A correlation in the Blume–Emery–Griffiths model on the CdSO₄ net

The infinite CdSO₄ net has sites A and B in each cell (x,y,z). The bonds are A–A(0,1,0), A–B, A–B(0,0,−1), B–B(1,0,0) and their translates, where a bare letter means cell 0. Each site has a spin σ = +1, 0 or −1. The Boltzmann weight has a factor (5/2)^(σᵢσⱼ) · (1/3)^(σᵢ²σⱼ²) for each bond and 2^(σᵢ²) for each site. Bound ⟨σᵢ²σⱼ²⟩ on sites A and B, averaged over the lattice's symmetries, in any periodic Gibbs state.

Bounds are rounded outwards (lower ones down, upper ones up), and the gaps between them come from the printed numbers.

Averaging over lattice symmetries and reversing all spins keeps a state Gibbs. In a Gibbs state any finite set of free sites has Boltzmann probabilities given its boundary (the Dobrushin–Lanford–Ruelle equations), but the boundary's distribution is unknown. So any quantity's average lies between its least and greatest conditional mean, and terms that average to zero by symmetry may be added to it first. The tables give these conditional means, with one boundary state for each distinct row of means, and in each ⟨X⟩ is the wanted average.

Let site 0 = A be free, with the boundary 1 = A(0,1,0), 2 = A(0,−1,0), 3 = B, 4 = B(0,0,−1). Take X = (σ₀²σ₃² + σ₀²σ₄²)/2, Y = σ₀², V = (σ₃² + σ₄²)/2 and W = (σ₁² + σ₂²)/2. By symmetry ⟨Y⟩ = ⟨V⟩ and ⟨W⟩ = ⟨V⟩.
boundary | odds +:0:− | X | Y | V | W | X + (1/35)(Y − V) + (4/15)(W − V) | X + (4/11)(Y − V) + (2/19)(W − V)
++++ | 390625:405000:256 | 0.4911 | 0.4911 | 1 | 1 | 0.477 | 0.306
+++0 | 15625:13500:64 | 0.26875 | 0.53750 | 1/2 | 1 | 0.403 | 0.33502
+++− | 625:4050:16 | 0.137 | 0.137 | 1 | 1 | 0.112 | −0.177
++00 | 625:450:16 | 0 | 0.588 | 0 | 1 | 0.283 | 0.319
++0− | 25:135:4 | 29/328 | 29/164 | 1/2 | 1 | 0.213 | 0.024
++−− | 2:81:2 | 4/85 | 4/85 | 1 | 1 | 59/2975 | −0.299
+0++ | 15625:13500:64 | 0.5375 | 0.5375 | 1 | 1/2 | 0.391 | 0.317
+0+0 | 625:450:16 | 0.2938 | 0.5875 | 1/2 | 1/2 | 0.296 | 0.326
+0+− | 25:135:4 | 29/164 | 29/164 | 1 | 1/2 | 0.020 | −0.175
+000 | 25:15:4 | 0 | 29/44 | 0 | 1/2 | 0.152 | 0.292
+00− | 2:9:2 | 2/13 | 4/13 | 1/2 | 1/2 | 0.148 | 0.084
+−00 | 2:9:2 | 0 | 4/13 | 0 | 1 | 0.275 | 0.217
00++ | 625:450:16 | 0.5875 | 0.5875 | 1 | 0 | 0.309 | 0.332
00+0 | 25:15:4 | 29/88 | 29/44 | 1/2 | 0 | 0.201 | 0.335
00+− | 2:9:2 | 4/13 | 4/13 | 1 | 0 | 0.021 | −0.049
0000 | 2:1:2 | 0 | 4/5 | 0 | 0 | 0.023 | 0.291
X + (1/35)(Y − V) + (4/15)(W − V) is least at ++−−, so ⟨X⟩ ≥ 59/2975. X + (4/11)(Y − V) + (2/19)(W − V) is greatest at +++0, so ⟨X⟩ ≤ 0.3351.

Let sites 0 = B(0,0,−1) and 1 = A be free, with the boundary 2 = A(0,0,−1), 3 = B(1,0,−1), 4 = B(−1,0,−1), 5 = A(0,1,0), 6 = A(0,−1,0), 7 = B. Take X = σ₀²σ₁², Y = (σ₀² + σ₁²)/2 and V = (σ₂² + σ₃² + σ₄² + σ₅² + σ₆² + σ₇²)/6. By symmetry ⟨Y⟩ = ⟨V⟩.
boundary | X | Y | V | X − (2/7)(Y − V) | X − (2/11)(Y − V)
++++++ | 0.25164 | 0.51326 | 1 | 0.391 | 0.34014
+++++0 | 0.273 | 0.535 | 5/6 | 0.358 | 0.327
+++++− | 0.072 | 0.341 | 1 | 0.260 | 0.192
++++00 | 0.2873 | 0.5566 | 2/3 | 0.319 | 0.307
++++0− | 0.0874 | 0.3686 | 5/6 | 0.220 | 0.172
++++−− | 0.024 | 0.307 | 1 | 0.222 | 0.150
+++000 | 0.267 | 0.574 | 1/2 | 0.246 | 0.254
+++00− | 0.113 | 0.448 | 2/3 | 0.175 | 0.153
+++0−− | 0.066 | 0.403 | 5/6 | 0.189 | 0.144
+++−−− | 0.053 | 0.384 | 1 | 0.229 | 0.165
++0++0 | 0.2964 | 0.5568 | 2/3 | 0.328 | 0.316
++0++− | 0.0775 | 0.3640 | 5/6 | 0.212 | 0.163
++0+00 | 0.314 | 0.578 | 1/2 | 0.292 | 0.300
++0+0− | 0.0964 | 0.3907 | 2/3 | 0.175 | 0.147
++0+−− | 0.027 | 0.329 | 5/6 | 0.171 | 0.119
++0000 | 0.300 | 0.596 | 1/3 | 0.225 | 0.252
++000− | 0.133 | 0.467 | 1/2 | 0.142 | 0.139
++00−− | 0.081 | 0.421 | 2/3 | 0.151 | 0.126
++−++− | 0.021 | 131/779 | 1 | 0.259 | 0.172
++−+00 | 0.0809 | 0.3944 | 2/3 | 0.159 | 0.130
++−+0− | 0.027 | 0.220 | 5/6 | 0.202 | 0.139
++−+−− | 0.0096 | 0.1584 | 1 | 0.250 | 0.163
++−000 | 0.0738 | 0.4481 | 1/2 | 0.0886 | 0.083
++−00− | 0.038 | 0.366 | 2/3 | 0.124 | 0.093
+00+00 | 0.3387 | 0.6014 | 1/3 | 0.262 | 0.290
+00+0− | 0.1095 | 0.4229 | 1/2 | 0.132 | 0.124
+00000 | 0.350 | 431/686 | 1/6 | 0.218 | 0.266
+0000− | 0.187 | 0.510 | 1/3 | 0.137 | 0.155
+0−+0− | 0.048 | 0.272 | 2/3 | 0.161 | 0.120
+0−000 | 116/851 | 416/851 | 1/3 | 0.092 | 0.108
000000 | 116/251 | 176/251 | 0 | 0.262 | 0.335
X − (2/7)(Y − V) is least at ++−000, so ⟨X⟩ ≥ 0.0886. X − (2/11)(Y − V) is greatest at ++++++, so ⟨X⟩ ≤ 0.3402.

Using every such identity gives a linear program for the boundary states' probabilities. Each row below adds one set of free sites, which replaces any that it contains. Gaps are relative to |⟨σᵢ²σⱼ²⟩ − 4/9|, the distance from random states, which is 0.245 at the Monte Carlo estimate ⟨σᵢ²σⱼ²⟩ ≈ 0.199.
region added | unknowns | ⟨σᵢ²σⱼ²⟩ ≥ | ⟨σᵢ²σⱼ²⟩ ≤ | gap | time
each single site | 20 | 0.021 | 0.335 | 128% | 0.02 s
B(0,0,−1), A | 91 | 0.094 | 0.319 | 92% | 0.03 s
A, A(0,1,0) | 207 | 0.141 | 0.308 | 68% | 0.08 s
A, B, A(0,0,1) | 780 | 0.151 | 0.293 | 58% | 1 s
A, A(0,1,0), A(0,2,0) | 1,572 | 0.154 | 0.293 | 57% | 4 s

In row 3, the range is [0.009, 0.463] from one region and its own symmetries alone, [0.089, 0.338] with identities between single sites and [0.130, 0.309] with those between pairs. With the weight (5/2)^(σᵢσⱼ) changed to w^(σᵢσⱼ), row 3 gives [0.078, 0.149] at w = 4/3, [0.094, 0.171] at w = 5/3, [0.163, 0.706] at w = 4 and [0.175, 0.934] at w = 6.